11 repelling beads joined by 10 springs into a tree

Classical beads a to k move in three dimensions. Each of the springs ab, bc, cd, cj, de, ef, eg, eh, ei, jk has the energy r²/2, and each of the 55 pairs of beads adds 1/r, r being their distance. Springs can cross. Enclose the lowest energy E₀.

Bounds are rounded outwards (lower ones down, upper ones up), the best c down, and energies in other dimensions up. Unless stated otherwise, gaps come from the printed bounds.

For any w > 0, 1/r ≥ m(w) − wr²/2 with m = (3/2)w^(1/3), and equality at w = 1/r³. Giving each pair a weight w leaves Σ m(w) plus a quadratic form in the positions, with the matrix Ω = L − L(w), where L is the springs' graph Laplacian and L(w) that of the weights. So Ω ⪰ 0 proves E₀ ≥ Σ m(w).

Equal weights. The degrees are 1, 2, 3, 2, 5, 1, 1, 1, 1, 2, 1, and det(λ − L) = λ(λ − 1)³(λ² − 3λ + 1)(λ⁵ − 14λ⁴ + 67λ³ − 129λ² + 90λ − 11). Its lowest nonzero root, 0.1533, must cover the eigenvalue 11w of L(w), so w = 0.01393 (rounded down) and E₀ ≥ 19.85.

Paths. There are 10, 16, 10, 11, 8 pairs at graph distances D = 1, 2, 3, 4, 5. Try w = c/D³. By Cauchy–Schwarz a pair's r² is at most D times the sum of r² along a shortest path, so it loads each spring there by c/D², shared equally among such paths. The loads, divided by c, are
de: 1 + 5/4 + 6/9 + 10/16 + 8/25 = 3.8617
cd: 1 + 3/4 + 8/9 + 10/16 + 8/25 = 3.5839
bc cj: 1 + 3/4 + 4/9 + 6/16 + 4/25 = 2.7294
ef eg eh ei: 1 + 4/4 + 1/9 + 2/16 + 2/25 = 2.3161
ab jk: 1 + 1/4 + 2/9 + 2/16 + 4/25 = 1.7572
Loads up to 1 keep Ω ⪰ 0, so c ≈ 0.2590. The unrounded c gives m ≈ 0.9561, 0.4780, 0.3187, 0.2390, 0.1912 and E₀ ≥ 24.55. Testing Ω directly allows c = 0.3516, for 27.19.

Free weights. E is convex in the Gram matrix of the beads, so its minimum in 10 dimensions is easy to find, and its unrounded distances give the best w, here rounded down.
pairs | D | r | w | m | r in 3D
ab jk | 1 | 1.180 | 0.608 | 1.2707 | 1.18
bc cj | 1 | 1.433 | 0.34 | 1.0469 | 1.43
cd | 1 | 1.661 | 0.218 | 0.9028 | 1.66
de | 1 | 1.781 | 0.177 | 0.8422 | 1.79
ef eg eh ei | 1 | 1.339 | 0.416 | 1.1198 | 1.33–1.36
ac ck | 2 | 2.612 | 0.056 | 0.5739 | 2.61
bd dj | 2 | 2.789 | 0.0461 | 0.5378 | 2.79
bj | 2 | 2.241 | 0.0889 | 0.6695 | 2.23
ce | 2 | 3.441 | 0.0245 | 0.4357 | 3.45
df dg dh di | 2 | 2.613 | 0.056 | 0.5739 | 2.47–2.76
fg fh fi gh gi hi | 2 | 2.013 | 0.122 | 0.7440 | 1.78–2.59
ad dk | 3 | 3.888 | 0.017 | 0.3857 | 3.89
aj bk | 3 | 3.227 | 0.0297 | 0.4645 | 3.22
be ej | 3 | 4.477 | 0.0111 | 0.3346 | 4.49
cf cg ch ci | 3 | 4.152 | 0.0139 | 0.3607 | 3.98–4.33
ae ek | 4 | 5.490 | 0.00604 | 0.2732 | 5.50
ak | 4 | 4.025 | 0.0153 | 0.3724 | 4.01
bf bg bh bi fj gj hj ij | 4 | 5.136 | 0.00738 | 0.2920 | 4.96–5.55
af ag ah ai fk gk hk ik | 5 | 6.106 | 0.00439 | 0.2456 | 5.91–6.64
Ω has the diagonal 0.25, 0.847, 1.91, 1.255, 3.1, 0.125, 0.125, 0.125, 0.125, 0.847, 0.25, and exact elimination finds only the positive pivots 0.250, 0.233, 0.492, 0.481, 1.95, 0.002, 0.002, 0.001, 0.0007, 0.003. So E₀ ≥ 29.97. Weights of 14 digits (0.01 s) give 29.99, and with the best of 150 descents in 3D,
29.99 ≤ E₀ ≤ 30.13.

Relative to the upper bound, the gap is 34% with equal weights, 19% with paths, 9.8% with the best c and 0.46% with free weights. The relaxed optimum spans 5 dimensions (numerically), with Σx² = 61.8, 10.6, 2.03, 2.03, 2.03 along its principal axes. The trial has Σx² = 62.2, 13.2, 3.36. Of the gap, from unrounded values, under 0.1% is the quadratic form Ω, and the tangents lose over 99.9%, led by the rows of fg (84.6%), df (5.5%) and bf (3.9%). The best energies found in 1D (45.44) and in 2D (30.50) obey the same bound.